Is there a complete gap above band 1 of a rhombohedral lattice with space group R3m?

An atom in the infinite continuum has H = −∇² + V with

V = −0.8 [cos(x + z) + cos(y − z) + cos(x − y − z)] + 0.8 [sin(x − 2z) − sin(y + 2z) − sin(x − y + 2z)].

The coordinates are the phases bᵢ·r of the conventional cell's reciprocal basis, so ∇² = ∂x² + ∂x∂y + ∂y² + 0.25∂z², with energies in units of ħ²b₁²/2m. Reciprocal vectors G = (h, j, l) have integer entries with j + l − h divisible by 3, and |G|² = h² + hj + j² + 0.25l². Bound Δ = min E₂(k) − max E₁(k), over the whole Brillouin zone of the primitive cell. Γ is the point k = 0.

Bounds are rounded outwards (lower ones down, upper ones up), and squared distances are rounded up. Percentages and bounds on Δ come from the printed numbers, unless marked “before rounding” or “by slope”.

Term by term V ≥ −(0.8×3 + 0.8×3) = −4.8, and subdividing the cell proves V ≥ v = −4.23.

Symmetry and time reversal leave 1/12 of the zone, a polyhedron with corners (5/12, 5/12, 0), (0, 0, 3/2), (0, 0, −3/2), (3/4, 0, −1/2), (1/4, 0, 3/2), (1/4, 0, −3/2), (2/3, 1/6, −1/2), (1/6, 1/6, 3/2) and (1/6, 1/6, −3/2), where |k|² ≤ 31/48. Plane waves up to a cutoff give upper bounds. On the rest H(k) ≥ d(G) = (|G| − |k|max)² − 4.23. If every d exceeds 0.3, subtracting Σ V|G⟩⟨G|V/(d − 0.3) over them (Schur) gives a lower matrix, whose levels below 0.3 are lower bounds at every k. Where a coarse search puts the edges, the two matrices give:

G² up to | waves | least d | E₁ at (0, 0, 3/2) | E₂ at (1/2, 0, 1/2)
4.25 | 27 | (√5 − 0.804)² − 4.23 ≈ −2.2 | ≤ −1.06, no lower bound | ≤ 0.14, no lower bound
7.25 | 69 | (√8 − 0.804)² − 4.23 ≈ −0.1 | ≤ −1.30, no lower bound | ≤ 0.00, no lower bound
12 | 143 | (√13.25 − 0.804)² − 4.23 ≈ 3.8 | [−1.3478, −1.3400] | [−0.0367, −0.0320]
19.25 | 281 | (√20 − 0.804)² − 4.23 ≈ 9.2 | [−1.34279, −1.34270] | [−0.03377, −0.03371]

With 281 waves, the symmetry points and corners show that Δ ≤ −0.03 + 1.35 = 1.32:

k | levels for V = 0 | E₁ | E₂
Γ | 0, 5/4 (×6) | [−1.39, −1.38] | [0.21, 0.22]
(1/2, 0, 1/2) | 5/16 (×2) | [−1.37, −1.36] | [−0.04, −0.03]
(0, 1/2, 1) | 1/2 (×2) | [−1.36, −1.35] | [0.05, 0.06]
(0, 0, 3/2) | 9/16 (×2) | [−1.35, −1.34] | [0.11, 0.12]
(5/12, 5/12, 0) | 25/48 (×3) | [−1.36, −1.35] | [0.03, 0.04]
(3/4, 0, −1/2) | 5/8 (×3) | [−1.35, −1.34] | [0.09, 0.10]
(2/3, 1/6, −1/2) | 31/48 (×4) | [−1.35, −1.34] | [0.08, 0.09]

In between, use that H(k) − |k|² is affine in k. Cut the domain into seven cells and freeze the lowest state of each centre. Its energy is at least E₁ and convex in k, so the corners prove E₁ ≤ −0.49:

corners (worst 6 cells) | top Ritz value there
(5/12, 5/12, 0), (0, 0, 3/2), (0, 0, −3/2), (1/4, 0, −3/2) | −1.09, −0.49, −0.98, −1.02
(5/12, 5/12, 0), (0, 0, 3/2), (3/4, 0, −1/2), (1/4, 0, −3/2) | −1.22, −0.57, −1.18, −0.85
(5/12, 5/12, 0), (0, 0, 3/2), (1/4, 0, 3/2), (1/6, 1/6, 3/2) | −0.89, −1.20, −1.29, −1.30
(5/12, 5/12, 0), (0, 0, −3/2), (1/4, 0, −3/2), (1/6, 1/6, −3/2) | −0.89, −1.20, −1.28, −1.30
(5/12, 5/12, 0), (0, 0, 3/2), (3/4, 0, −1/2), (1/4, 0, 3/2) | −1.15, −0.98, −0.94, −1.13
(5/12, 5/12, 0), (3/4, 0, −1/2), (2/3, 1/6, −1/2), (1/6, 1/6, −3/2) | −1.21, −1.28, −1.31, −1.05

For E₂, cut the domain afresh, and in each cell add to the lower matrix a large multiple of the projector on the centre's lowest state. That has rank one, so the least eigenvalue μ is still at most E₂. For any point c, μ − |k − c|² is concave in k, so its least value at the corners bounds the whole cell. With rounded entries this gives E₂ ≥ −0.85:

corners (worst 6 cells) | μ there | c | squared distance to c | least difference
(5/12, 5/12, 0), (0, 0, 3/2), (0, 0, −3/2), (1/4, 0, −3/2) | −0.15, −0.38, −0.16, −0.11 | (0.02, 0, 0.15) | 0.51, 0.46, 0.69, 0.74 | −0.85
(5/12, 5/12, 0), (0, 0, 3/2), (3/4, 0, −1/2), (1/4, 0, −3/2) | −0.06, −0.34, −0.05, −0.17 | (0.12, 0, 0.11) | 0.39, 0.50, 0.49, 0.67 | −0.84
(5/12, 5/12, 0), (0, 0, 3/2), (3/4, 0, −1/2), (1/4, 0, 3/2) | −0.09, −0.15, −0.16, −0.04 | (0.38, 0, 0.49) | 0.26, 0.40, 0.39, 0.28 | −0.55
(5/12, 5/12, 0), (0, 0, 3/2), (1/4, 0, 3/2), (1/6, 1/6, 3/2) | −0.17, 0.00, 0.07, 0.07 | (0.24, 0.24, 0.63) | 0.20, 0.37, 0.25, 0.21 | −0.37
(5/12, 5/12, 0), (0, 0, −3/2), (1/4, 0, −3/2), (1/6, 1/6, −3/2) | −0.17, 0.00, 0.08, 0.08 | (0.24, 0.24, −0.63) | 0.20, 0.37, 0.25, 0.21 | −0.37
(5/12, 5/12, 0), (3/4, 0, −1/2), (1/4, 0, −3/2), (1/6, 1/6, −3/2) | −0.04, 0.01, 0.01, 0.03 | (0.34, 0.22, −0.7) | 0.19, 0.14, 0.24, 0.21 | −0.23

Conversely, E₁ ≥ −1.34279 at (0, 0, 3/2) and E₂ ≤ −0.03371 at (1/2, 0, 1/2), so Δ ≤ 1.30908. The slack is the distance to that, as a share of its size. Now bisect the worst cell repeatedly, each half keeping its parent's bound if that is better. Here the corner values and distances aren't rounded. For comparison, the last column uses only that √(E + 4.23) has slope at most 1 in k, with at least as many cells.

cells | max E₁ ≤ | min E₂ ≥ | Δ ≥ | slack | time | Δ ≥, by slope
7 + 7 | −0.49 | −0.84 | −0.35 | 127% | 1.5 s | −5.83
40 + 40 | −1.18 | −0.11 | 1.07 | 18% | 11 s | −1.73
200 + 200 | −1.307 | −0.035 | 1.272 | 2.8% | 58 s | −0.24
800 + 200 | −1.3385 | −0.0348 | 1.3037 | 0.41% | 83 s | 0.43

So 1.3037 ≤ Δ ≤ 1.30908, and the gap is complete. Before rounding, the cutoff's uncertainty in the two levels behind the upper bound makes up 2.4% of this interval. The cells that could still hold the edges are too spread out to locate them.

The same proof at other depths gives:

V scaled by | max E₁ | min E₂ | Δ
0.25 | [0.33, 0.37] | [0.34, 0.36] | [−0.03, 0.03]
0.5 | [−0.14, −0.11] | [0.29, 0.31] | [0.40, 0.45]
0.75 | [−0.71, −0.68] | [0.17, 0.18] | [0.85, 0.89]
1 | [−1.34279, −1.3385] | [−0.0348, −0.03371] | [1.3037, 1.30908]